Bounds on the spin states of two spin-1/2 ions joined by a ligand at 120°

The cluster has four orbitals and six electrons, with model parameters in eV:
- ions A and B: orbital d₁ at ε = 0; U = 4
- ligand L: orbitals x and y at ε = −6; U = 3, J = 0.6
Each atom has Σ εᵢnᵢ + U Σ nᵢ↑nᵢ↓, plus Kanamori's (U − 5J/2)nᵢnⱼ − 2J Sᵢ·Sⱼ + J(c†ᵢ↑c†ᵢ↓cⱼ↓cⱼ↑ + h.c.) for each pair of its orbitals. The hopping −t Σσ (c†ᵢσ cⱼσ + h.c.) has t = 0.87 for A(d₁)–L(x); t = −0.87 for B(d₁)–L(x); t = 0.5 for A(d₁)–L(y) and B(d₁)–L(y).

E(S) is this finite model's lowest energy with total spin S, measured from −12 eV, the rounded minimum without hopping. Which spin is lowest, and how much of the Hilbert space does a proof need?

Bounds are rounded outwards (lower ones down, upper ones up, after a tiny safety margin that can shift even round values). Differences and percentages come from the printed numbers.

Write n(s) for an atom with n electrons and spin s. The atomic multiplets used below are
- A and B: 0(0) at 0; 1(1/2) at 0; 2(0) at 4
- L: 2(1) at −10.8; 2(0) at −9.6 and −8.4; 3(1/2) at −12; 4(0) at −12

Sort the states of spin S into classes by the multiplet on each atom, merging classes that differ by a symmetry of the bond pattern. If a state's parts have lengths xₖ, then ⟨H⟩ ≥ Σ fₖxₖ² − 2Σ τₖₗxₖxₗ, where fₖ is class k's atomic energy and τₖₗ, for l < k, is the norm of the hopping between two classes. So this comparison matrix's lowest eigenvalue bounds E(S) from below. The matrix has five classes for S = 0 and three classes for S = 1.

class | A L B | f | τ to earlier rows, S = 0 | τ to earlier rows, S = 1 | x² at the bound, S = 0 | true weight
1 | 1(1/2) 4(0) 1(1/2) | 0 | – | – | 0.860 | 0.889
2 | 2(0) 3(1/2) 1(1/2) | 4 | 1.42 to 1 | 1.42 to 1 | 0.124 | 0.105
3 | 2(0) 4(0) 0(0) | 4 | 1.42 to 2 | no such state | 0.012 | 0.003
4 | 2(0) 2(1) 2(0) | 9.2 | no such state | 1.42 to 2 | – | –
5 | 2(0) 2(0) 2(0) | 10.4 | 1.42 to 2 | no such state | 0.002 | 0.002
6 | 2(0) 2(0) 2(0) | 11.6 | 1.42 to 2 | no such state | 0.002 | 0.0005

With their entries unrounded, the matrices' lowest eigenvalues are at least −0.538 and −0.473. Next, keep all states below a cut in f. Alone they give an upper bound. Keeping their coupling to the rest, whose own block is replaced by floors from its comparison matrix, gives a lower bound. For S = 0 the cuts keep 1, 7 and 7 of 10 states. The last row is a verified diagonalization, and the others took 0.05 s in all.

method | E(0) | E(1)
classes by charge alone | ≥ −0.529 | ≥ −0.473
classes by multiplet | ≥ −0.538 | ≥ −0.473
cut at 1 eV | [−0.538, 0.001] | [−0.473, 0.001]
cut at 6 eV | [−0.488, −0.463] | [−0.468, −0.452]
cut at 10 eV | [−0.488, −0.463] | [−0.468, −0.467]
all states | [−0.4878, −0.4877] | [−0.4673, −0.4672]

For S = 0 the multiplet bound misses the last row's upper end by 0.0503 eV, or 10% of |E(0)|, which measures the gain from hopping. Making the true state's couplings between classes all negative changes nothing, so the slack comes from its parts not attaining the norms and floors. Finer classes needn't help: for S = 0, splitting the charge classes by multiplet lowers the bound. The ground state is a singlet, and the triplet is 20.4 to 20.6 meV higher. Given its upper bound, the rows down to classes by charge alone already exclude the other spin shown.

With every hopping scaled, the bound by multiplet and a numerical eigenvector give these brackets.

factor | E(0) | E(1) | width/|E(0)|
0.25 | [−0.03165, −0.03139] | [−0.03133, −0.03130] | 0.83%
0.5 | [−0.1286, −0.1248] | [−0.12371, −0.12330] | 3.0%
1.5 | [−1.246, −1.059] | [−0.996, −0.977] | 18%
2 | [−2.195, −1.803] | [−1.644, −1.602] | 22%